Density-matrix conditions for an 11-site piece of the triangular lattice in the attractive Hubbard model

The sites, with one orbital each, lie on a triangular grid:

 1   2   3   4   5
   6       7       8
             9  10  11

The 14 nearest-neighbour bonds are 1–2–3–4–5, 9–10–11, 1–6, 2–6, 3–7, 4–7, 5–8, 7–9, 8–10 and 8–11. The Hamiltonian is H = −t Σ hᵢⱼ + U Σ nᵢ↑nᵢ↓, where hᵢⱼ = Σσ (c†ᵢσ cⱼσ + h.c.) hops along a bond. Here t = 1 and U = −4, so energies are in units of t.

We bound E₀, the lowest energy of this finite lattice model with 12 electrons and any spin, by minimizing ⟨H⟩ under conditions that every two-electron density matrix obeys. The dual solutions are verified in interval arithmetic.

Bounds are rounded outwards (lower ones down, upper ones up). Gaps, gains and their percentages come from the printed numbers.

The one-electron levels are −2.658, −2.245, −1.805, −1, −0.118, 0.634, 1 (twice), 1.347, 1.845 and 2, so 12 free electrons close a shell below a gap of 0.366. The best determinant found gives E₀ ≤ −29.537 and a Lanczos vector of spin 0 over 213,444 determinants gives E₀ ≤ −31.107, a correlation energy of 1.570.

Averaged over spin rotations and the four permutations of the sites that preserve H, the one- and two-electron density matrices have 1495 distinct entries, which fix ⟨H⟩ and are tied by ⟨Σnᵢ⟩ = 12 and ⟨c†c(Σnᵢ − 12)⟩ = 0. Condition D asks for ⟨A†A⟩ ≥ 0 for every combination A of products cc, which gives blocks of 66 singlet and 55 triplet pairs. Alone, it lets all 66 electron pairs take the ground state of two electrons with the one-body terms divided by 11. That energy is at least −4.0233 for a singlet and −0.4458 for a triplet, so E₀ ≥ 66×(−4.0233) = −265.5378. This puts 3.43 electrons in one orbital.

Q does the same for c†c†, and G for c†c less a constant, with 121 charge and 121 spin operators. T1 and T2 ask for ⟨A†A + AA†⟩ ≥ 0 with A made of ccc or of c†cc, in which three-electron terms cancel. Here their terms lie on at most two sites or on one of the 17 connected triples. Symmetry splits the blocks further.

conditions | largest block | seconds | E₀ ≥ | gap/correlation energy
DQ | 35 | 1.5 | −185.200 | 9815%
DG | 59 | 3.0 | −31.983 | 56%
DQG | 59 | 4.0 | −31.580 | 30%
DQG + T1 | 69 | 4.8 | −31.550 | 28%
DQG + T2 terms within a bond | 59 | 4.5 | −31.580 | 30%
DQG + T2 terms on any two sites | 163 | 6.1 | −31.418 | 20%
DQG + T1 + T2 | 214 | 11 | −31.299 | 12%

The optima found violate the missing conditions by these lowest eigenvalues, for A with a unit vector of coefficients over distinct products of spin orbitals.

optimum | Q (singlet, triplet) | G (charge, spin) | T1 (spin ½, 3/2) | T2 (spin ½, 3/2)
D | −2.1, −2.0 | −15, −17 | −3.3, −3.2 | −17, −17
DQ | imposed | −4.0, −4.0 | −0.49, −0.40 | −4.0, −4.0
DG | −0.14, −0.043 | imposed | −0.033, ≥ 0 | −0.12, −0.064
DQG | imposed | imposed | −0.032, −0.011 | −0.044, −0.032
DQG + T1 | imposed | imposed | imposed | −0.036, −0.026

A most violated T2 operator at the DQG optimum has 2%, 76% and 22% of its weight on one, two and three sites. Of the 0.281 that T1 and T2 gain together, T1 alone brings 11% and T2 within bonds 0%. Taking one block out of DQG lowers its unrounded bound by 153.186 for G's spin block, 0.120 for Q's singlets, 0.084 for G's charge block, 0.033 for D's singlets and 0.011 for Q's triplets, and by under 0.001 for D's triplets. Some of the uncertified optimal moments compare with the symmetry-averaged trial state's as follows.

moment | DQ | DQG | all five | trial state
⟨n₁⟩ | 1.071 | 1.102 | 1.039 | 1.032
⟨n₂⟩ | 1.105 | 1.114 | 1.117 | 1.178
⟨n₃⟩ | 1.103 | 1.138 | 1.141 | 1.121
⟨n₄⟩ | 1.099 | 0.911 | 0.926 | 0.915
⟨n₅⟩ | 1.090 | 1.453 | 1.484 | 1.555
⟨n₁↑n₁↓⟩ | 4.237 | 0.482 | 0.443 | 0.438
⟨n₂↑n₂↓⟩ | 4.113 | 0.463 | 0.456 | 0.486
⟨n₃↑n₃↓⟩ | 4.122 | 0.464 | 0.455 | 0.441
⟨n₄↑n₄↓⟩ | 4.135 | 0.352 | 0.351 | 0.340
⟨n₅↑n₅↓⟩ | 4.175 | 0.642 | 0.653 | 0.691
⟨h₁₂⟩ | 0.152 | 0.651 | 0.652 | 0.606
⟨h₁₆⟩ | 0.142 | 0.874 | 0.968 | 1.026
⟨h₂₃⟩ | 0.111 | 0.971 | 0.981 | 0.988
⟨h₃₄⟩ | 0.145 | 0.745 | 0.742 | 0.728
⟨h₄₅⟩ | 0.125 | 0.841 | 0.833 | 0.750
⟨S₁·S₂⟩ | −0.011 | −0.034 | −0.037 | −0.036
⟨S₁·S₆⟩ | −0.010 | −0.056 | −0.063 | −0.072
⟨S₂·S₃⟩ | −0.006 | −0.052 | −0.060 | −0.064
⟨S₃·S₄⟩ | −0.010 | −0.038 | −0.043 | −0.045
natural occupation 5 | 1.066 | 1.749 | 1.723 | 1.743
natural occupation 6 | 1.000 | 1.139 | 1.131 | 1.218
natural occupation 7 | 1.000 | 0.665 | 0.555 | 0.519
natural occupation 8 | 1.000 | 0.322 | 0.363 | 0.310

As U varies, the first three rungs give these lower bounds.

U | best determinant | trial spin | E₀ ≤ | DQ | DG | DQG | last gap/correlation energy
−4 | −29.537 | 0 | −31.107 | −185.200 | −31.983 | −31.580 | 30%
1 | −11.011 | 0 | −11.202 | −11.776 | −11.314 | −11.251 | 26%
2 | −7.782 | 0 | −8.420 | −9.938 | −8.910 | −8.679 | 41%
4 | −2.597 | 0 | −3.923 | −7.101 | −5.352 | −4.856 | 70%
8 | 3.683 | 0 | 2.370 | −2.363 | −0.564 | 0.691 | 128%
16 | 12.784 | 1 | 11.850 | 6.178 | 5.889 | 9.645 | 236%